Ground-state bootstrap of an anharmonic well in a magnetic field

A spinless particle of unit mass and charge moves in ℝ², with ħ = 1, in a uniform field B = 3 across the plane. H = ½(p − A)² + V, with A = ½B(−y, x) and
  V = 0.25(x² − 2)² + y² + x²y².
Bound the ground energy E₀ on both sides.

Bounds, including those on trial energies, are rounded outwards (lower ones down, upper ones up). Widths, growth factors and percentages come from the printed numbers, and keep two significant digits.

Expanded,
  H = 0.5p_x² + 0.5p_y² − 1.5xp_y + 1.5yp_x + 0.25x⁴ + x²y² + 0.125x² + 2.125y² + 1.
Means are averaged over the symmetries (x, y) → (−x, −y); y → −y with complex conjugation. The equations of motion are
  i[H, x] = p_x + 1.5y
  i[H, y] = p_y − 1.5x
  i[H, p_x] = 1.5p_y − x³ − 2xy² − 0.25x
  i[H, p_y] = −1.5p_x − 2x²y − 4.25y
and stationarity gives
  O = xy: ⟨xp_y⟩ + ⟨yp_x⟩ − 1.5⟨x²⟩ + 1.5⟨y²⟩ = 0
  O = xp_x: ⟨p_x²⟩ + 1.5⟨xp_y⟩ + 1.5⟨yp_x⟩ − ⟨x⁴⟩ − 2⟨x²y²⟩ − 0.25⟨x²⟩ = 0
  O = yp_y: ⟨p_y²⟩ − 1.5⟨xp_y⟩ − 1.5⟨yp_x⟩ − 2⟨x²y²⟩ − 4.25⟨y²⟩ = 0
No operator lowers the ground energy, so ⟨O†[H, O]⟩ ≥ 0:
  O = x − iy: −⟨xp_y⟩ + ⟨yp_x⟩ + 1.5⟨x²⟩ + 1.5⟨y²⟩ + 1 ≥ 0
  O = p_x + ip_y: −1.5⟨p_x²⟩ − 1.5⟨p_y²⟩ + ⟨x³p_y⟩ − 2⟨x²yp_x⟩ + 2⟨xy²p_y⟩ + 0.25⟨xp_y⟩ − 4.25⟨yp_x⟩ + 2.5⟨x²⟩ + ⟨y²⟩ + 2.25 ≥ 0
  O = p_x − ip_y: 1.5⟨p_x²⟩ + 1.5⟨p_y²⟩ − ⟨x³p_y⟩ + 2⟨x²yp_x⟩ − 2⟨xy²p_y⟩ − 0.25⟨xp_y⟩ + 4.25⟨yp_x⟩ + 2.5⟨x²⟩ + ⟨y²⟩ + 2.25 ≥ 0
  O = p_x − ix: −⟨p_x²⟩ + 1.5⟨xp_y⟩ − 1.5⟨yp_x⟩ − ⟨x⁴⟩ − 2⟨x²y²⟩ + 1.25⟨x²⟩ + ⟨y²⟩ + 0.625 ≥ 0
  O = p_y − iy: −⟨p_y²⟩ + 1.5⟨xp_y⟩ − 1.5⟨yp_x⟩ − 2⟨x²y²⟩ + ⟨x²⟩ − 4.25⟨y²⟩ + 2.625 ≥ 0
Products of x and p are Weyl-ordered.

The lowest Landau level and V ≥ 0 give E₀ ≥ 1.5. With mixed moments, H equals 1.6 + x²y² + Σ v†Gv, where the positive pivots of G's Gaussian elimination show that it is a sum of squares:
  v = (x², 1), G = [0.25, −0.5075; −0.5075, 1.077], pivots ≈ 0.25, 0.047
    v†Gv = 0.25x⁴ − 1.015x² + 1.077
  v = (p_y, ip_x, iy, x), G = [0.5, −0.444, −0.985, −0.75; −0.444, 0.5, 0.75, 0.692; −0.985, 0.75, 2.125, 1.45; −0.75, 0.692, 1.45, 1.14], pivots ≈ 0.50, 0.11, 0.038, 0.0083
    v†Gv = 0.5p_x² + 0.5p_y² − 1.5xp_y + 1.5yp_x + 1.14x² + 2.125y² − 1.677
So E₀ ≥ 1.6.

By themselves, squares O†O with O above weight 2 add nothing, since their leading terms can't cancel. They count in the rows that impose both ⟨O†O⟩ ≥ 0 and ⟨O†[H, O]⟩ ≥ 0. The weights are 1 for x and y and 2 for each momentum. The table has the least and greatest ⟨H⟩ that the constraints allow, for all O up to a weight, from exactly checked semidefinite duals. The width between them is relative to E₀ − min V ≈ 2.41.

constraints | free moments | lower | upper | width | seconds
squares only | 9 | 1.67 | none | — | 0.06
both, weight 2 | 7 | 1.67 | 2.62 | 0.39 | 0.1
both, weight 3 | 15 | 2.373 | 2.51 | 0.057 | 0.1
both, weight 4 | 24 | 2.40558 | 2.429 | 0.0097 | 0.4
both, weight 5 | 39 | 2.4058918 | 2.40625 | 1.5×10⁻⁴ | 2
both, weight 6 | 55 | 2.40589392 | 2.40589399 | 2.9×10⁻⁸ | 6

A trial state with 46 oscillator states a mode gives E₀ ≤ 2.40589393. With constraints left out at weight 4, each bound's distance from the opposite end of the best interval, [2.40589392, 2.40589393], grows by the factor in brackets:

restriction | lower | upper
momenta appear in no product | 2.29 (×370) | 2.56 (×6.7)
no product of two momenta | 2.4005 (×17) | 2.442 (×1.6)
no O above weight 2 mixes variables | 2.376 (×95) | 2.466 (×2.6)
⟨O†[H, O]⟩ ≥ 0 only to weight 3, stationarity kept | 2.373 (×100) | 2.51 (×4.5)
⟨O†O⟩ only to weight 3 | 2.4015 (×14) | 2.451 (×2.0)

With ⟨H⟩ at most the trial state's energy, the constraints bound other means, beside uncertified values.

mean of | certified at weight 4 | an optimum with squares only
L = xp_y − yp_x | [0.920, 0.940] | 2.37
x² + y² | [1.125, 1.136] | 2.17
x² − y² | [0.8086, 0.8186] | 1.85
(x² + y²)² | [2.266, 2.295] | not fixed

The trial states (x + iy)ᵐ exp(−(x² + y²)/4v) have energies
  m = 0: 0.25/v + 1 + 2.25v + 1.75v² ≤ 2.661 at v = 0.28
  m = 1: 0.5/v − 0.5 + 4.5v + 5.25v² ≤ 2.948 at v = 0.26
At B = 0, weight 4 and a trial state put the ground energy in [1.68696, 1.68726], so the diamagnetic shift is in [0.718633, 0.718934]. Keeping the zero-field state adds B²⟨x² + y²⟩/8 ≈ 1.300, which is 81% above the shift's upper bound. In other fields, at weight 4:

B | E₀ | ⟨xp_y − yp_x⟩
1.5 | [1.901, 1.913] | [0.293, 0.332]
4.5 | [3.005, 3.033] | [1.92, 2.41]
6 | [3.635, 3.673] | [3.15, 3.78]